Grand potential of free fermions on the simple cubic lattice with two types of bond at T = 1/2

The infinite simple cubic lattice has sites A and B in each cell (r₁,r₂,r₃). With a bare letter meaning cell 0, the bonds of type 1 are the translates of A–A(0,1,0), A–A(0,0,1), A–B, B–B(0,1,0) and B–B(0,0,1); those of type 2 are the translates of A–B(−1,0,0). Spinless fermions hop with the one-particle matrix h, whose elements are −3 on type 1 and −1 on type 2, at zero chemical potential. With Boltzmann's constant 1, bound W = −T ln 2 − Ω, where Ω is the grand potential per site.

Bounds are rounded outwards (lower ones down, upper ones up), and the gaps between them come from the printed numbers.

Over h's eigenvalues ε, Ω = ⟨ε⟩/2 − T⟨ln 2cosh(ε/2T)⟩. So W is the mean of g(x) = (1/2) ln cosh(√x) over the spectrum of x = h². As a sum of T ln(1 + x/ν²) over Matsubara frequencies ν, g has derivatives of alternating sign. The largest absolute row sum of h is 16, so x ≤ 256.

Summing the squares in a row of hᵏ gives the diagonal of h²ᵏ.
h²: 5×3² + 1² = 46; h⁴: 46² + 8×18² + 4×9² + 4×6² + 2×3² = 5194; h⁶: 357² + 4×333² + 4×162² + 127² + 12×81² + 4×54² + 16×27² + 9² + 3² = 794260; h⁸: 5194² + 4×3312² + 4×3024² + 4×1836² + 4×1200² + 8×972² + 2×708² + 4×486² + 28×324² + 8×162² + 8×108² + 4×81² + 4×36² + 2×9² = 139456666.

For k = 0, 1, …, the moments mₖ = ⟨xᵏ⟩ begin 1, 46, 5194, 794260, 139456666, 26420522716, 5252835534076. The means of (256 − x)xᵏ begin 210, 6582, 535404, 63873894, 9280383780, 1510818281220.

A Gauss, Radau or Lobatto rule replaces the spectrum by a few weighted nodes with the same moments up to order K, fixing none, one or both ends of x's range as nodes. The others are the roots of a polynomial that is orthogonal under the weight which vanishes at those ends. The rule integrates a Hermite interpolant of g, whose remainder has one sign, so rules with a node at 0 give lower bounds and the others upper bounds.
K = 1: Lobatto gives (105/128) g(0) + (23/128) g(256), so W ≥ 1.375.
   Gauss gives g(46), so W ≤ 3.045.
K = 2: Radau gives 0.5926 g(0) + 0.4074 g(2597/23), so W ≥ 2.023.
   Radau gives 0.93476 g(1097/35) + (171/2621) g(256) ≈ 2.293 + 0.499, so W ≤ 2.792.
K = 3: Lobatto gives 0.5042 g(0) + 0.463287 g(81.3437) + 0.03248 g(256) ≈ 0 + 1.9286 + 0.2486, so W ≥ 2.177.
   Gauss, from the roots of 19x² − 3428x + 59002, gives 0.8116 g(19.27) + 0.1884 g(161.2) ≈ 1.500 + 1.131, so W ≤ 2.631.
K = 4: Radau, from the roots of 29501x² − 7066729x + 288546221, gives 0.4045 g(0) + 0.48523 g(52.212) + 0.11031 g(187.33) ≈ 0 + 1.5849 + 0.7167, so W ≥ 2.301.
   Radau, from the roots of 23701x² − 3391457x + 45871237, gives 0.7465 g(15.12) + 0.23574 g(128.0) + 0.017741 g(256) ≈ 1.193 + 1.252 + 0.136, so W ≤ 2.581.
K = 5: Lobatto, from the roots of x² − 200.995x + 6645.31, gives 0.35738 g(0) + 0.48807 g(41.723) + 0.14400 g(159.3) + 0.010550 g(256) ≈ 0 + 1.4072 + 0.8588 + 0.0807, so W ≥ 2.346.
   Gauss, from the roots of 9417x³ − 2856266x² + 200449333x − 1864770134, gives 0.6552 g(10.95) + 0.27342 g(88.874) + 0.071385 g(203.49) ≈ 0.8574 + 1.1940 + 0.4844, so W ≤ 2.536.

Gaps are relative to the last row's midpoint, W ≈ 2.46, and some odd K are skipped.
K | W ≥ | W ≤ | gap/W
6 | 2.384 | 2.516 | 5.4%
7 | 2.404 | 2.499 | 3.9%
8 | 2.421 | 2.490 | 2.8%
10 | 2.438 | 2.476 | 1.5%
12 | 2.446 | 2.469 | 0.93%
14 | 2.451 | 2.465 | 0.57%
These rules and 14 exact moments took 0.2 s. The high-temperature series begins with about 11.50000 − 216.4167 + 8825.111 − 470389.5 ≈ −461769, with growing terms. At K = 8, knowing only x ≤ 512 gives W ≤ 2.496, and having no ceiling W ≤ 2.499, which multiply the gap by 1.1 and 1.1.

The derivatives of ½√x tanh(√x/2T) and of √x alternate too. At K = 14, the first gives the energy −2.784 ≤ ⟨H − μN⟩ ≤ −2.743 per site, hence for the entropy s = (⟨H − μN⟩ − Ω)/T, 0.02 ≤ s ≤ 0.14. The second gives −2.805 ≤ Ω ≤ −2.745 at T = 0.